A moment hierarchy for spins 5/2 on a snub cube

All 24 sites have spin s = 5/2. H = Σ J Sᵢ·Sⱼ over 60 bonds:
J = 1 on the path 1–2–…–24, 1–3, 1–4, 1–5, 1–9, 2–9, 2–10, 2–15, 3–16, 3–17, 4–6, 4–17, 5–7, 5–8, 6–23, 6–24, 7–12, 7–24, 8–11, 8–12, 9–11, 10–14, 10–15, 11–13, 12–21, 13–20, 13–21, 14–19, 14–20, 15–19, 16–18, 16–19, 17–23, 18–22, 18–23, 20–22, 21–24, 22–24
It has 4.7×10¹⁸ states and 24 site symmetries. Enclose its ground-state energy E₀.

Bounds are rounded outwards (lower ones down, upper ones up), and μ is rounded up. Gaps and percentages come from the printed bounds.

Luttinger–Tisza. The matrix J has det(x − J) = (x + 1)⁴(x − 5)(x² − 2x − 6)³(x² + 2x − 2)²(x³ + x² − 4x − 2)³. Its lowest eigenvalue is about −2.7321 (2-fold), so J + μ ⪰ 0 for μ = 2.733. Then H + ½Σ μSᵢ² is a sum of squares, and E₀ ≥ −½Σ μ s(s+1) = −½(24×2.733×8.75) ≥ −286.97. With s² instead, unentangled states have ⟨H⟩ ≥ −204.98.

Or split H into solvable pieces and their symmetry images, and add up the minima. S(A) sums the spins on the sites A:
  0.5 S(1,8)·S(5,9) ≥ −0.5×5×(5 + 1) = −15 [6 images]
  0.25 S(1,2,3)² ≥ 0.25×(1/2)×(3/2) = 0.1875 [24 images]
  0.25 S(1,3,4)² ≥ 0.25×(1/2)×(3/2) = 0.1875 [8 images]
Pairs in several pieces get their full J: 2×0.5 = 1 on 1–2, 1–3, 1–5 (and pairs equivalent by symmetry). Subtract the squares' s(s+1) terms, 24×8.75 = 210. So E₀ ≥ −6×15 + 24×0.1875 + 8×0.1875 − 210 = −294. Luttinger–Tisza's optimum would make 0.25 S(1,3,4)² ≈ 0.00, below its minimum.

Matrix-product states of spin 0 keeping 10, 30, 100 and 300 multiplets (180 s) certify E₀ ≤ −203.30, −219.85, −225.23 and −227.19. From below, minimize ⟨H⟩ over moments that obey ⟨O†O⟩ ≥ 0 for O in a growing span of operators, and two commutator conditions that any ground state meets. Quadratics are Sᵢ·Sⱼ, Sᵢ×Sⱼ and the symmetric traceless tensors SᵢᵃSⱼᵇ (also with i = j). Gaps are relative to the best trial energy, −227.19:
  the identity and the 24 spins, which is Luttinger–Tisza with the best μ (16 moments, <0.1 s): E₀ ≥ −286.87, gap 26%
  + quadratics on the 60 bonds (311 moments, 0.3 s): E₀ ≥ −234.21, gap 3.1%
  + quadratics on 156 pairs within distance 2 (1250 moments, 3 s): E₀ ≥ −231.79, gap 2.0%
  + quadratics on all 276 pairs (1689 moments, 15 s): E₀ ≥ −231.16, gap 1.7%
  + ⟨[H, Sᵢ·Sⱼ×Sₖ]⟩ = 0 (1689 moments, 17 s): E₀ ≥ −231.08, gap 1.7%
  + ⟨[O†, [H, O]]⟩ ≥ 0 (1689 moments, 58 s): E₀ ≥ −230.69, gap 1.5%
So −9.613 ≤ E₀/24 ≤ −9.466. Entanglement gains at least −204.98 + 227.19 = 22.21, and the enclosure's width, 3.5, is 16% of that.

The quadratics gain 55.71 in reaching −231.16. That bound falls to −237.69 (12% of the gain lost) without Sᵢ·Sⱼ, falls to −272.85 (75% of the gain lost) without Sᵢ×Sⱼ and barely changes without the tensors.

Uncertified mean ⟨Sᵢ·Sⱼ⟩ in the last relaxation (trial state in brackets), for 168 of the 276 pairs:
  distance 1: −0.18 (−0.05) on 12 pairs like 1–2, −3.42 (−3.42) on 24 pairs like 1–3, −6.10 (−6.02) on 24 pairs like 1–5
  distance 2: 5.05 (5.06) on 12 pairs like 1–6, 0.17 (0.14) on 24 pairs like 1–7, 5.94 (5.96) on 12 pairs like 1–8, 4.88 (4.94) on 24 pairs like 1–10
  distance 3: −2.91 (−2.93) on 24 pairs like 1–12
  distance 4: −4.58 (−4.80) on 12 pairs like 1–20
The pieces' gap of 29% arises as the trial state's unrounded correlations give 0.5 S(1,8)·S(5,9) ≈ −12.0 against −15, 0.25 S(1,2,3)² ≈ 1.8 against 0.1875 and 0.25 S(1,3,4)² ≈ 1.4 against 0.1875.

With ⟨H⟩ at most the trial energy, quadratics and commutators certify that in any ground state ⟨Sᵢ·Sⱼ⟩, averaged over the 12 pairs like 1–2, is in [−1.31, 0.89], which leaves its sign open. Likewise S(S+1) ≤ 21.8, so the total spin is at most 4.